Barta bounds for the 2pσ level of AlN¹⁹⁺ at R = 0.5

An electron in ℝ³ has H = −½Δ − 13/r_A − 7/r_B in atomic units, with A and B fixed 0.5 apart. With ξ = (r_A+r_B)/0.5 and η = (r_B−r_A)/0.5, 2pσ is f(ξ)g(η), where f has no node and g has one node. We enclose its energy E without any integral.

Bounds are rounded outwards (lower ones down, upper ones up). Gaps come from the printed bounds.

For E = −8p², 2r_Ar_B(H−E) acts on fg as the sum of
X = −(ξ²−1)∂² − 2ξ∂ + p²(ξ²−1) − 10ξ and Y = −(1−η²)∂² + 2η∂ + p²(1−η²) − 3η.
X's lowest eigenvalue α and Y's second β grow with p and cancel at 2pσ, so α + β ≥ 0 at some p proves E ≥ −8p². Barta's inequality, applied between the nodes, keeps them within the ranges of Xf/f and Yg/g for trial functions with the right numbers of nodes. These ratios have poles unless Xf and Yg vanish at the nodes.

From below, take p = 2.538, t = (ξ−1)/(ξ+1) in [0,1), and f = (ξ+1)^(0.971) e^(−2.538ξ)h(t). Then Xf/f has the term (5.076×1.971 − 10)ξ ≥ 0.004796, and the rest is −5.8998 − 0.9428t − [t(1−t)²h″ + (1 − 10.21t − 0.942t²)h′]/h. Put h = exp(∫v dt) with v = 0.091. That makes the rest
−5.9908 − 0.0220t + 0.1023t² − 0.0083t³,
whose turning and end values are −5.9908 at t = 0, −5.9920 at 0.11 and −5.9188 at 1. Adding the ξ term's 0.004796, α ≥ −5.988.
Put g = (η−0.672)exp(∫v dη) with v = ℓ + (η−0.672)(1.241 − 0.288η − 0.259η²), where ℓ ≈ 1.2253 has the least degree that makes Yg vanish at 0.672. Then Yg/g = 6.4414 − 3η − 6.4414η² − (1−η²)(1.5877 + 0.8950η + 1.1917η² − 0.5297η³ − 0.7301η⁴ + 0.0590η⁵ + 0.0671η⁶) + 2η(0.3914 + 1.4345η − 0.1140η² − 0.259η³) − (−1.1649 − 3.0267η − 3η² + 0.576η³ + 0.518η⁴), the last bracket coming from differentiating the factor (η−0.672). That is
6.0186 − 0.0856η − 0.1763η² + 0.6208η³ + 0.8858η⁴ − 0.5887η⁵ − 0.7972η⁶ + 0.0590η⁷ + 0.0671η⁸,
whose turning and end values are 5.9924 at η = −1, 6.0060 at −0.89, 5.9947 at −0.64, 6.0258 at −0.16, 5.9984 at 0.27, 6.1405 at 0.82 and 6.0035 at 1. So β ≥ 5.992, α + β ≥ 0.004, and E ≥ −8(2.538)² ≥ −51.54. Here and below, coefficients are shown rounded, but each step and value uses the exact ones.

From above, take p = 2.5305, and f = (ξ+1)^(0.9758) e^(−2.5305ξ)h(t). Then Xf/f has the term (5.061×1.9758 − 10)ξ ≤ −0.0004762, and the rest is −5.9143 − 0.9522t − [t(1−t)²h″ + (1 − 10.1704t − 0.9516t²)h′]/h. Put h = exp(∫v dt) with v = 0.0856. That makes the rest
−5.9999 − 0.0889t + 0.0961t² − 0.0073t³,
whose turning and end values are −5.9999 at t = 0, −6.0213 at 0.49 and −6.0001 at 1. Adding the ξ term's −0.0004762, α ≤ −6.000.
Put g = (η−0.6677)exp(∫v dη) with v = ℓ + (η−0.6677)(1.2477 − 0.2487η − 0.2391η²), where ℓ ≈ 1.2049 has the least degree that makes Yg vanish at 0.6677. Then Yg/g = 6.4034 − 3η − 6.4034η² − (1−η²)(1.5520 + 0.8731η + 1.2152η² − 0.4296η³ − 0.6681η⁴ + 0.0426η⁵ + 0.0572η⁶) + 2η(0.3718 + 1.4138η − 0.0891η² − 0.2391η³) − (−1.1136 − 2.9071η − 2.9736η² + 0.4974η³ + 0.4782η⁴)
= 5.9650 − 0.2224η − 0.2655η² + 0.6271η³ + 0.9269η⁴ − 0.4722η⁵ − 0.7253η⁶ + 0.0426η⁷ + 0.0572η⁸,
whose turning and end values are 5.9832 at η = −1, 5.9991 at −0.87, 5.9902 at −0.61, 5.9990 at −0.30, 5.8897 at 0.40, 5.9996 at 0.86 and 5.9334 at 1. So β ≤ 6.000, α + β ≤ 0, and E ≤ −8(2.5305)² ≤ −51.22.

At p = 2.538, α's floor −5.988 becomes −6.84 without the coefficient 0.091. At p = 2.538, β's floor 5.992 becomes 4.84 with the node 0.672 at 0.622, 5.51 with the node 0.672 at 0.722, 1.84 without the coefficient 1.241, 5.02 without the coefficient −0.288 and 5.62 without the coefficient −0.259. Without (ξ+1)^(0.971), Xf/f would fall like −4.924ξ and give no bound.

Tuning p, the nodes and the polynomials in the two exponents, of the listed degrees in t and η, gives these bounds on E. It starts from a fit to the finite-difference results below. The slack is how far the floors lie under α and β at the true p.
degrees | lower | upper | gap/(−E) | slack under α, β | time
0, 1 | −116 | −37 | 154% | 0.9, 3 | 60 ms
0, 2 | −58.1 | −49.7 | 16% | 0.9, 0.1 | 70 ms
1, 3 | −52.6 | −50.6 | 3.9% | 0.0007, 0.1 | 0.1 s
1, 4 | −51.47 | −51.23 | 0.47% | 0.0007, 0.01 | 0.1 s
2, 5 | −51.46 | −51.29 | 0.33% | 5×10⁻⁵, 0.01 | 0.1 s
3, 7 | −51.376 | −51.359 | 0.033% | <10⁻⁶, 0.0008 | 0.2 s
4, 9 | −51.3698 | −51.3682 | 0.0031% | <10⁻⁶, 0.0001 | 0.2 s

Finite differences, uncertified, give E ≈ −51.3690 and α = −β ≈ −5.997, with g vanishing at η ≈ 0.669.